Envelope bounds from Coulomb and oscillator tangents

(a) A particle in three dimensions has H = −∇² + V with V = 8r − 2/r + ln(r + 2)/2 (ħ²/2m = 1). E(n, ℓ) is the level with n radial nodes and angular momentum ℓ. Enclose E(0, 1), E(0, 2) and E(1, 2).
(b) As in (a), with V = 8r − 2/r + 8 ln(r + 2).

Bounds are rounded outwards (lower ones down, upper ones up). Percentage gaps come from the rounded numbers as printed.

(a) Here V′ = 8 + 2/r² + 1/(2(r + 2)), and
  (r²V′)′ = r(r + 4)/(2(r + 2)²) + 16r ≥ 0
  (V′/r)′ = −6/r⁴ − (r + 1)/(r²(r + 2)²) − 8/r² ≤ 0
So V is convex in −1/r and concave in r². It lies above each tangent A − Z/r, with levels A − Z²/(2n + 2ℓ + 2)², and below each tangent B + ω²r², with levels B + ω(4n + 2ℓ + 3).

E(0, 1). The best Coulomb contact solves r³V′ = 8, near r = 0.911. At r = 7/8, Z = r²V′ = 3039/368 and A = V + rV′ = 651/46 + ln(23/8)/2, so E ≥ 651/46 + ln(23/8)/2 − (3039/1472)² > 10.41. For the oscillator r³V′ = 25/2 near 1.08. At r = 1, ω² = V′/(2r) = 61/12 and B = V − rV′/2 = 11/12 + (1/2) ln 3, so E ≤ 11/12 + (1/2) ln 3 + 5√(61/12) < 12.74.

E(0, 2). The best Coulomb contact solves r³V′ = 18, near r = 1.24. At r = 5/4, Z = r²V′ = 1533/104 and A = V + rV′ = 525/26 + ln(13/4)/2, so E ≥ 525/26 + ln(13/4)/2 − (511/208)² > 14.74. For the oscillator r³V′ = 49/2 near 1.39. At r = 3/2, ω² = V′/(2r) = 569/189 and B = V − rV′/2 = 109/28 + ln(7/2)/2, so E ≤ 109/28 + ln(7/2)/2 + 7√(569/189) < 16.67.

E(1, 2). The best Coulomb contact solves r³V′ = 32, near r = 1.53. At r = 3/2, Z = r²V′ = 569/28 and A = V + rV′ = 339/14 + ln(7/2)/2, so E ≥ 339/14 + ln(7/2)/2 − (569/224)² > 18.38. For the oscillator r³V′ = 121/2 near 1.91. At r = 2, ω² = V′/(2r) = 69/32 and B = V − rV′/2 = 51/8 + (1/2) ln 4, so E ≤ 51/8 + (1/2) ln 4 + 11√(69/32) < 23.23.

The bounds, and their gap as a share of the state's kinetic energy, are
level | lower | upper | numerical (uncertified) | kinetic energy (uncertified) | gap
E(0, 1) | 10.41 | 12.74 | 11.854 | 5.33 | 44%
E(0, 2) | 14.74 | 16.67 | 16.003 | 6.29 | 31%
E(1, 2) | 18.38 | 23.23 | 21.833 | 8.05 | 60%

(b) Here V′ = 8 + 2/r² + 8/(r + 2), and
  (r²V′)′ = 8r(r + 4)/(r + 2)² + 16r ≥ 0
  (V′/r)′ = −6/r⁴ − 16(r + 1)/(r²(r + 2)²) − 8/r² ≤ 0
So V is convex in −1/r and concave in r².

E(0, 1). The best Coulomb contact solves r³V′ = 8, near r = 0.836. At r = 4/5, Z = r²V′ = 1566/175 and A = V + rV′ = 528/35 + 8 ln(14/5), so E ≥ 528/35 + 8 ln(14/5) − (783/350)² > 18.3. For the oscillator r³V′ = 25/2 near 0.995. At r = 1, ω² = V′/(2r) = 19/3 and B = V − rV′/2 = 8 ln 3 − 1/3, so E ≤ 8 ln 3 − 1/3 + 5√(19/3) < 21.1.

E(0, 2). The best Coulomb contact solves r³V′ = 18, near r = 1.14. At r = 6/5, Z = r²V′ = 428/25 and A = V + rV′ = 111/5 + 8 ln(16/5), so E ≥ 111/5 + 8 ln(16/5) − (214/75)² > 23.3. For the oscillator r³V′ = 49/2 near 1.28. At r = 4/3, ω² = V′/(2r) = 1383/320 and B = V − rV′/2 = 89/60 + 8 ln(10/3), so E ≤ 89/60 + 8 ln(10/3) + 7√(1383/320) < 25.7.

E(1, 2). The best Coulomb contact solves r³V′ = 32, near r = 1.41. At r = 3/2, Z = r²V′ = 176/7 and A = V + rV′ = 192/7 + 8 ln(7/2), so E ≥ 192/7 + 8 ln(7/2) − (22/7)² > 27.5. For the oscillator r³V′ = 121/2 near 1.78. At r = 5/3, ω² = V′/(2r) = 4497/1375 and B = V − rV′/2 = 503/165 + 8 ln(11/3), so E ≤ 503/165 + 8 ln(11/3) + 11√(4497/1375) < 33.4.

The bounds, and their gap as a share of the state's kinetic energy, are
level | lower | upper | numerical (uncertified) | kinetic energy (uncertified) | gap
E(0, 1) | 18.3 | 21.1 | 20.01 | 6.27 | 45%
E(0, 2) | 23.3 | 25.7 | 24.89 | 7.36 | 33%
E(1, 2) | 27.5 | 33.4 | 31.62 | 9.26 | 64%